Cutting a 16-site piece of the square lattice into fragments: lower bounds in the Hubbard model

The sites, with one orbital each, lie on a square grid:

         1
     2   3   4   5   6
 7   8   9      10  11  12
13  14              15  16

The 19 nearest-neighbour bonds are 2–3–4–5–6, 7–8–9, 10–11–12, 13–14, 15–16, 1–3, 2–8, 3–9, 5–10, 6–11, 7–13, 8–14, 11–15 and 12–16. The Hamiltonian is H = −t Σ hᵢⱼ + U Σ nᵢ↑nᵢ↓, where hᵢⱼ = Σσ (c†ᵢσ cⱼσ + h.c.) hops along a bond. Here t = 1 and U = 3, so energies are in units of t.

We bound E₀, the lowest energy of this finite lattice model with 15 electrons, using interacting pieces of at most six sites.

Bounds are rounded outwards (lower ones down, upper ones up, after a tiny safety margin that can shift even round values), unless marked “about”. Gaps and percentages come from the printed numbers.

From above, the best determinant found gives −10.732 and a matrix-product state of bond dimension 200 gives E₀ ≤ −11.749, with a hopping energy of −16.4. For a lower bound, put xᵢ = nᵢ − 1 and qᵢ = xᵢ²/2. Since Σxᵢ = −1, the on-site terms equal 3Σqᵢ − 1.5, and any multiple μ(Σxᵢ + 1) can be subtracted. If H is cut into pieces, E₀ is at least the sum of their lowest eigenvalues, each taken over all electron numbers N and spins S (Anderson's bound).

Start with the bonds. Each term is shared equally among those of the 19 pieces that contain it. Here μ = −2.4, which leaves a constant of 0.9. Like pieces share a row.

piece | how many | N, S | energy ≥
−h₁₃ + 3q₁ + 0.75q₃ + 2.4x₁ + 0.6x₃ | 1 | 1, 1/2 | −1.618
−h₂₃ + 1.5q₂ + 0.75q₃ + 1.2x₂ + 0.6x₃ | 11 | 2, 0 | −1.565
−h₄₅ + 1.5q₄ + q₅ + 1.2x₄ + 0.8x₅ | 3 | 2, 0 | −1.492
−h₇,₁₃ + 1.5(q₇ + q₁₃) + 1.2(x₇ + x₁₃) | 4 | 1, 1/2 | −1.451

So E₀ ≥ 0.9 − 1.618 − 11×1.565 − 3×1.492 − 4×1.451 = −28.213. The pieces' ground states disagree: ⟨q₇⟩ is 0.196 in {7, 8} but 0.250 in {7, 13} (the symmetry-averaged trial state has 0.100). Moving a little of a term to the piece where it contributes the higher energy raises the sum.

The next table tunes the shares, then adds a free-electron piece that spans the whole graph (its minimum is −Σ|one-electron levels|), and then lets overlapping pieces trade terms Sᵢ·Sⱼ, xᵢxⱼ and longer hops that cancel in the sum. Each entry has its own tuned μ. A piece that lies inside a larger one is dropped. A linking piece is a bond that those rings miss, with its neighbours if that makes at most six.

pieces | how many | sites in each | equal | tuned | free piece | trades | gap/hopping energy | seconds
bonds | 19 | 2 | −27.95 | −27.88 | −17.09 | −17.09 | 33% | 0.8
stars (a site and its neighbours) | 15 | 3–5 | −17.37 | −14.70 | −14.40 | −14.35 | 16% | 2.8
connected triples | 32 | 3 | −19.66 | −18.76 | −15.82 | −15.64 | 24% | 2.2
squares with linking pieces | 6 | 4–6 | −14.30 | −13.47 | −13.46 | −13.25 | 9.2% | 4.0
connected sets of four | 44 | 4 | −18.61 | −13.77 | −13.73 | −13.44 | 10% | 8.8
bonds with all their neighbours | 8 | 5–6 | −14.06 | −12.62 | −12.62 | −12.44 | 4.2% | 30

For the bonds with all their neighbours, the three steps remove 62%, 0% and 8% of the equal shares' gap. Without the free piece, the tuned bonds do worse than simply dropping U, which gives about −18.81.

Here is a whole certificate on the bonds with all their neighbours, with the shares from the column “tuned” rounded. Here μ = −0.8, which leaves a constant of −0.7. Three pieces are left with no terms. A piece's slack is its mean in the trial state less its bound.

piece | copies | N, S | energy ≥ | slack
−0.2h₁₃ − 0.1(h₂₃ + h₃₉) − 0.3h₃₄ − 0.15h₄₅ + 0.5(q₁ + q₃) + 0.1(q₂ + q₉) + 0.95q₄ + 0.05q₅ + 0.15(x₁ + x₃) + 0.1x₄ + 0.05x₅ | 1 | 6, 1 | −0.615 | 0.096
−0.8h₁₃ − 0.9(h₂₃ + h₃₉) − 0.55(h₂₈ + h₈₉) − 0.7h₃₄ + 2.5(q₁ + q₃) + 2.15(q₂ + q₉) + 0.85q₄ + 0.65q₈ + 0.65(x₁ + x₃) + 0.6(x₂ + x₉) + 0.2x₄ + 0.35x₈ | 1 | 4, 0 | −2.816 | 0.246
−0.45(h₂₈ + h₈₉) − (h₇₈ + h₇,₁₃ + h₈,₁₄ + h₁₃,₁₄) + 0.75(q₂ + q₉) + 3(q₇ + q₁₃ + q₁₄) + 2.35q₈ + 0.2(x₂ + x₉) + 0.8(x₇ + x₁₃ + x₁₄) + 0.45x₈ | 1 | 5, 1/2 | −2.921 | 0.162
−0.85h₄₅ − (h₅₆ + h₅,₁₀) − 0.6(h₆,₁₁ + h₁₀,₁₁) + 1.2q₄ + 2.95q₅ + 2.45(q₆ + q₁₀) + 0.8q₁₁ + 0.5x₄ + 0.75x₅ + 0.65(x₆ + x₁₀) + 0.45x₁₁ | 1 | 4, 1 | −2.733 | 0.254
−0.4(h₆,₁₁ + h₁₀,₁₁) − (h₁₁,₁₂ + h₁₁,₁₅ + h₁₂,₁₆ + h₁₅,₁₆) + 0.55(q₆ + q₁₀) + 2.2q₁₁ + 3(q₁₂ + q₁₅ + q₁₆) + 0.15(x₆ + x₁₀) + 0.35x₁₁ + 0.8(x₁₂ + x₁₅ + x₁₆) | 1 | 5, 1/2 | −2.886 | 0.165

So E₀ ≥ −0.7 − 0.615 − 2.816 − 2.921 − 2.733 − 2.886 = −12.671. The slacks add up to 0.923, which is this certificate's gap up to rounding, and 28% of that lies in the piece on {4, 5, 6, 10, 11}. The best entry in the table of all the cuts gives −12.44 ≤ E₀ ≤ −11.749.